An exotic atom with one p̄, three π⁻ and one μ⁻ around a charge 5

One p̄, three π⁻ and one μ⁻, with masses rounded to 9, 4/3 and 1, move in the continuum around a fixed point charge, with Coulomb forces alone: H = Σ (pᵢ²/(2mᵢ) − 5/rᵢ) + Σ 1/rᵢⱼ. The π⁻ are bosons. Bound the lowest energy E.

Final and intermediate bounds are rounded outwards (lower ones down, upper ones up). Gaps come from the printed bounds.

1. No repulsion. The 1s orbitals have exponents 45, 20/3 and 5 and energies −225/2, −50/3 and −25/2, so E ≥ −225/2 − 3·(50/3) − 25/2 = −175.

2. Pair projections. By Cauchy–Schwarz, 1/rᵢⱼ is at least 1/⟨rᵢⱼ⟩ times the projector on both being in 1s. For 1s exponents a and b, ⟨r⟩ = 3/(2a) + 3/(2b) − (3a² + 7ab + 3b²)/(2(a + b)³). With lengths in units of 1/5:
p̄π⁻: ⟨r⟩ = 3/18 + 3/(8/3) − (3·9² + 7·9·(4/3) + 3·(4/3)²)/(2·(31/3)³) ≤ 1.142, and 5/1.142 ≥ 4.378
p̄μ⁻: ⟨r⟩ = 3/18 + 3/2 − (3·9² + 7·9 + 3·1²)/(2·10³) ≤ 1.513, and 5/1.513 ≥ 3.304
π⁻π⁻: ⟨r⟩ = 35/(16·(4/3)) ≤ 1.641, and 5/1.641 ≥ 3.046
π⁻μ⁻: ⟨r⟩ = 3/(8/3) + 3/2 − (3·(4/3)² + 7·(4/3) + 3·1²)/(2·(7/3)³) ≤ 1.930, and 5/1.930 ≥ 2.590
Leaving 1s costs at least 84.37 for p̄, 12.5 for π⁻ and 9.37 for μ⁻. The projectors commute, so it's enough to list the extra energy by how many of each species stay in 1s:
(1, 3, 1): 3·4.378 + 3.304 + 3·3.046 + 3·2.590 = 33.346
(1, 3, 0): 9.37 + 3·4.378 + 3·3.046 = 31.642
(1, 2, 1): 12.5 + 2·4.378 + 3.304 + 3.046 + 2·2.590 = 32.786
(1, 2, 0): 12.5 + 9.37 + 2·4.378 + 3.046 = 33.672
(1, 1, 1): 2·12.5 + 4.378 + 3.304 + 2.590 = 35.272
(0, 3, 1): 84.37 + 3·3.046 + 3·2.590 = 101.278
In all other cases the excitations alone cost more than the first row. The least is at (1, 3, 0), so E ≥ −175 + 31.642 ≥ −143.36.

3. A trial state. The orbital e^(−ar) has ⟨p²⟩ = a² and ⟨1/r⟩ = a, and repels e^(−br) by ab(a² + 3ab + b²)/(a + b)³. Use e^(−45r) for p̄, e^(−4.4r) for π⁻ and e^(−2r) for μ⁻.
p̄: 45²/18 − 5·45 = −112.5
π⁻: 4.4²/(8/3) − 5·4.4 = −14.74
μ⁻: 2²/2 − 5·2 = −8
p̄π⁻: ⟨1/r⟩ = 45·4.4·(45² + 3·45·4.4 + 4.4²)/49.4³ ≤ 4.334
p̄μ⁻: ⟨1/r⟩ = 45·2·(45² + 3·45·2 + 2²)/47³ ≤ 1.993
π⁻π⁻: ⟨1/r⟩ = 5·4.4/8 = 2.75
π⁻μ⁻: ⟨1/r⟩ = 4.4·2·(4.4² + 3·4.4·2 + 2²)/6.4³ ≤ 1.671
E ≤ −112.5 − 3·14.74 − 8 + 3·4.334 + 1.993 + 3·2.75 + 3·1.671 ≤ −136.46.

Result: −143.36 ≤ E ≤ −136.46. The gap is 17.9% of the trial energy's rise above step 1, 38.54. The trial orbitals correspond to charges of about 5.00 for p̄, 3.30 for π⁻ and 2.00 for μ⁻. Step 2 is limited by the escape of one μ⁻ from 1s, which saves 1.704 against (1, 3, 1).

Second case. One p̄, three π⁻ and one μ⁻, with masses rounded to 9, 4/3 and 1, move in the continuum around a fixed point charge, with Coulomb forces alone: H = Σ (pᵢ²/(2mᵢ) − 6/rᵢ) + Σ 1/rᵢⱼ.

1. No repulsion. The 1s orbitals have exponents 54, 8 and 6 and energies −162, −24 and −18, so E ≥ −162 − 3·24 − 18 = −252.

2. Pair projections. With lengths in units of 1/6:
p̄π⁻: ⟨r⟩ = 3/18 + 3/(8/3) − (3·9² + 7·9·(4/3) + 3·(4/3)²)/(2·(31/3)³) ≤ 1.142, and 6/1.142 ≥ 5.253
p̄μ⁻: ⟨r⟩ = 3/18 + 3/2 − (3·9² + 7·9 + 3·1²)/(2·10³) ≤ 1.513, and 6/1.513 ≥ 3.965
π⁻π⁻: ⟨r⟩ = 35/(16·(4/3)) ≤ 1.641, and 6/1.641 ≥ 3.656
π⁻μ⁻: ⟨r⟩ = 3/(8/3) + 3/2 − (3·(4/3)² + 7·(4/3) + 3·1²)/(2·(7/3)³) ≤ 1.930, and 6/1.930 ≥ 3.108
Leaving 1s costs at least 121.5 for p̄, 18 for π⁻ and 13.5 for μ⁻.
(1, 3, 1): 3·5.253 + 3.965 + 3·3.656 + 3·3.108 = 40.016
(1, 3, 0): 13.5 + 3·5.253 + 3·3.656 = 40.227
(1, 2, 1): 18 + 2·5.253 + 3.965 + 3.656 + 2·3.108 = 42.343
(1, 2, 0): 18 + 13.5 + 2·5.253 + 3.656 = 45.662
(1, 1, 1): 2·18 + 5.253 + 3.965 + 3.108 = 48.326
(0, 3, 1): 121.5 + 3·3.656 + 3·3.108 = 141.792
In all other cases the excitations alone cost more than the first row. The least is at (1, 3, 1), so E ≥ −252 + 40.016 ≥ −211.99.

3. A trial state. Use e^(−54r) for p̄, e^(−5.7r) for π⁻ and e^(−3r) for μ⁻.
p̄: 54²/18 − 6·54 = −162
π⁻: 5.7²/(8/3) − 6·5.7 ≤ −22.01
μ⁻: 3²/2 − 6·3 = −13.5
p̄π⁻: ⟨1/r⟩ = 54·5.7·(54² + 3·54·5.7 + 5.7²)/59.7³ ≤ 5.602
p̄μ⁻: ⟨1/r⟩ = 54·3·(54² + 3·54·3 + 3²)/57³ ≤ 2.984
π⁻π⁻: ⟨1/r⟩ = 5·5.7/8 ≤ 3.563
π⁻μ⁻: ⟨1/r⟩ = 5.7·3·(5.7² + 3·5.7·3 + 3²)/8.7³ ≤ 2.410
E ≤ −162 − 3·22.01 − 13.5 + 3·5.602 + 2.984 + 3·3.563 + 3·2.410 ≤ −203.82.

Result: −211.99 ≤ E ≤ −203.82. The gap is 17.0% of the trial energy's rise above step 1, 48.18. The trial orbitals correspond to charges of about 6.00 for p̄, 4.28 for π⁻ and 3.00 for μ⁻.

Third case. One p̄, three π⁻ and one μ⁻, with masses rounded to 9, 4/3 and 1, move in the continuum around a fixed point charge, with Coulomb forces alone: H = Σ (pᵢ²/(2mᵢ) − 12/rᵢ) + Σ 1/rᵢⱼ.

1. No repulsion. The 1s orbitals have exponents 108, 16 and 12 and energies −648, −96 and −72, so E ≥ −648 − 3·96 − 72 = −1008.

2. Pair projections. With lengths in units of 1/12:
p̄π⁻: ⟨r⟩ = 3/18 + 3/(8/3) − (3·9² + 7·9·(4/3) + 3·(4/3)²)/(2·(31/3)³) ≤ 1.142, and 12/1.142 ≥ 10.50
p̄μ⁻: ⟨r⟩ = 3/18 + 3/2 − (3·9² + 7·9 + 3·1²)/(2·10³) ≤ 1.513, and 12/1.513 ≥ 7.93
π⁻π⁻: ⟨r⟩ = 35/(16·(4/3)) ≤ 1.641, and 12/1.641 ≥ 7.31
π⁻μ⁻: ⟨r⟩ = 3/(8/3) + 3/2 − (3·(4/3)² + 7·(4/3) + 3·1²)/(2·(7/3)³) ≤ 1.930, and 12/1.930 ≥ 6.21
Leaving 1s costs at least 486 for p̄, 72 for π⁻ and 54 for μ⁻.
(1, 3, 1): 3·10.50 + 7.93 + 3·7.31 + 3·6.21 = 79.99
(1, 3, 0): 54 + 3·10.50 + 3·7.31 = 107.43
(1, 2, 1): 72 + 2·10.50 + 7.93 + 7.31 + 2·6.21 = 120.66
(0, 3, 1): 486 + 3·7.31 + 3·6.21 = 526.56
In all other cases the excitations alone cost more than the first row. The least is at (1, 3, 1), so E ≥ −1008 + 79.99 ≥ −928.1.

3. A trial state. Use e^(−108r) for p̄, e^(−14r) for π⁻ and e^(−10r) for μ⁻.
p̄: 108²/18 − 12·108 = −648
π⁻: 14²/(8/3) − 12·14 = −94.5
μ⁻: 10²/2 − 12·10 = −70
p̄π⁻: ⟨1/r⟩ = 108·14·(108² + 3·108·14 + 14²)/122³ ≤ 13.66
p̄μ⁻: ⟨1/r⟩ = 108·10·(108² + 3·108·10 + 10²)/118³ ≤ 9.87
π⁻π⁻: ⟨1/r⟩ = 5·14/8 = 8.75
π⁻μ⁻: ⟨1/r⟩ = 14·10·(14² + 3·14·10 + 10²)/24³ ≤ 7.26
E ≤ −648 − 3·94.5 − 70 + 3·13.66 + 9.87 + 3·8.75 + 3·7.26 ≤ −902.6.

Result: −928.1 ≤ E ≤ −902.6. The gap is 24.2% of the trial energy's rise above step 1, 105.4. The trial orbitals correspond to charges of about 12.0 for p̄, 10.5 for π⁻ and 10.0 for μ⁻.